Casimir inequalities for a spin-(½, ½, 1) Heisenberg strip with three sites, one square and one pentagon per cell

Each cell n ∈ ℤ has spins aₙ, bₙ and cₙ of lengths ½, ½ and 1 (ħ = 1), and

H = Σₙ [aₙ·bₙ + aₙ·bₙ₊₁ + 2 bₙ·aₙ₊₁ + bₙ·cₙ₊₁ + cₙ·aₙ₊₂].

Bound the ground-state energy per cell, e, in exact rationals by adding angular momenta.

Bounds and percentage ranges are rounded outwards (lower ends down, upper ends up), but a fraction's decimal after ≈ is rounded to the nearest. The gap and percentages come from the printed bounds.

Averaged over n, let x = ⟨aₙ·bₙ⟩, y = ⟨aₙ·bₙ₊₁⟩, z = ⟨bₙ·aₙ₊₁⟩ and u = ⟨bₙ·cₙ₊₁ + cₙ·aₙ₊₂⟩/2, so that e = x + y + 2z + 2u. A block here is two groups of spins, with one coupling inside each and one between them. The pairs in a group of total length A add up to [A(A + 1) − Σs(s + 1)]/2, and groups of lengths A ≥ B have a scalar product in [−B(A + 1), AB]. A block's lowest level, averaged over its images under the lattice's symmetries, is a linear inequality on the means, and a linear program combines these.

Single bonds give x ≥ −3/4, y ≥ −3/4, z ≥ −3/4 and u ≥ −1, so e ≥ −3/4 − 3/4 − 3/2 − 2 = −5.

Blocks of three spins:
- b₁·(a₁ + c₂) ≥ −½×(3/2 + 1), so x + u ≥ −5/4 (the last optimum had −7/4).
- b₂·(a₁ + a₃) ≥ −½×(1 + 1), so y + z ≥ −1 (was −3/2).
- b₁·(a₂ + c₂) ≥ −½×(3/2 + 1), so z + u ≥ −5/4 (was −7/4).
Then e = (x + u) + (y + z) + (z + u) ≥ −5/4 − 1 − 5/4 = −7/2 = −3.5. An optimal point is x = −1/2, y = −1/2, z = −1/2, u = −3/4.

Blocks of four spins:
- b₁·(a₁ + a₂ + c₂) ≥ −½×(2 + 1), so x + z + u ≥ −3/2 (was −7/4).
- b₂·(a₁ + a₃ + c₃) ≥ −½×(2 + 1), so y + z + u ≥ −3/2 (was −7/4).
Then e = (x + z + u) + (y + z + u) ≥ −3/2 − 3/2 = −3. An optimal point is x = −5/12, y = −5/12, z = −5/12, u = −2/3. Such blocks of five or six gain nothing in x, y, z and u alone.

Bring in the uncoupled p = ⟨aₙ·cₙ + cₙ·bₙ₊₁⟩/2, which must cancel in the end:
- b₂·(a₁ + a₂ + a₃ + c₃) ≥ −½×(5/2 + 1), so x + y + z + u ≥ −7/4 (was −23/12).
- With a₁ + b₂ of length 0 or 1, −c₁·(a₁ + b₂) + a₁·b₂ is at least 0 − 3/4 = −3/4 or −1 + 1/4 = −3/4, so y − 2p ≥ −3/4.
- With a₂ + c₂ of length ½ or 3/2, 3 b₁·(a₂ + c₂) + a₂·c₂ is at least −9/4 − 1 = −13/4 or −15/4 + 1/2 = −13/4, so 3z + 3u + p ≥ −13/4.
Then e = (5/6)(x + y + z + u) + (1/6)(x + z + u) + (1/6)(y − 2p) + (1/3)(3z + 3u + p) ≥ −35/24 − 1/4 − 1/8 − 13/12 = −35/12 ≈ −2.9167. An optimal point is x = −1/3, y = −1/4, z = −1/4, u = −11/12, p = 1/4.

All two-group blocks of up to six among nine consecutive spins (ordered a₁, b₁, c₁, a₂, …), with 16 unknowns, give e ≥ −2.8085 from 11 inequalities, a separate certificate that is not printed. The uncoupled p was picked with hindsight, by trying subsets of the means in this program's certificate.

From above, take products of blocks in which two groups at full length are coupled to their least total spin. The projection theorem gives the moments, and a bond between blocks has their product. Periods of 1, 2 and 3 cells were searched.
- Single spins, repeated every cell: point a₁, c₁ up and b₁ down. Then x = −1/4, y = −1/4, z = −1/4 and u = (−1/2 + 1/2)/2 = 0, so e ≤ −1.
- Pairs, repeated every three cells: couple b₁ with a₂ to a singlet, so that ⟨b₁·a₂⟩ = −3/4; likewise b₃ with a₄; couple c₁ with a₃ to total spin ½, pointing up, so that ⟨c₁·a₃⟩ = −1, ⟨cᶻ₁⟩ = 2/3 and ⟨aᶻ₃⟩ = −1/6; likewise c₃ with b₂, pointing down; point c₂ up. Then x = 0, y = 0, z = (−2×3/4 − 1/36)/3 = −55/108 and u = (4×0 − 2×1)/6 = −1/3, so e ≤ −91/54 ≈ −1.6852.
- Up to five spins, repeated every cell: couple b₁ + a₄ (spin 1) with c₂ to a singlet, so that, for example, ⟨b₁·c₂⟩ = −1. Then x = 0, y = 0, z = 0 and u = −1, so e ≤ −2.

Numerically, locally translation-invariant density matrices on 9 spins certify e ≥ −2.596 (0.6 s for the best cluster tried), and a matrix-product state of bond dimension 32 certifies e ≤ −2.452 (3 s). The gap between the rational bounds −2.8085 (from all two-group blocks) and −2 is 0.809, about 33% of |e| ≈ 2.452. By the numerical bounds, the rational lower bound's own error is 26 to 45% of that gap.

The matrix-product state has x = −0.163, y = −0.076, z = −0.316, u = −0.791 and p = 0.265 (uncertified). Its excess over −35/12, which includes its own error, is the sum of each inequality's slack times its multiplier:

inequality | slack | multiplier | product
x + y + z + u ≥ −7/4 | 0.404 | 5/6 | 0.337
x + z + u ≥ −3/2 | 0.230 | 1/6 | 0.038
y − 2p ≥ −3/4 | 0.144 | 1/6 | 0.024
3z + 3u + p ≥ −13/4 | 0.194 | 1/3 | 0.065

These products, from the rounded means, add up to 0.464.

With coupling J on the x, y and u bonds, e = Jx + Jy + 2z + 2Ju. Keep to coupled pairs. Other blocks then matter too:
- b₂·(a₁ + c₃) ≥ −½×(3/2 + 1), so y + u ≥ −5/4.

J | optimal x, y, z, u | e ≥
0 to 1 | −1/4, −1/4, −3/4, −1/2 | −3/2 − (3/2)J
1 to 8 | −1/4, −1/4, −1/4, −1 | −1/2 − (5/2)J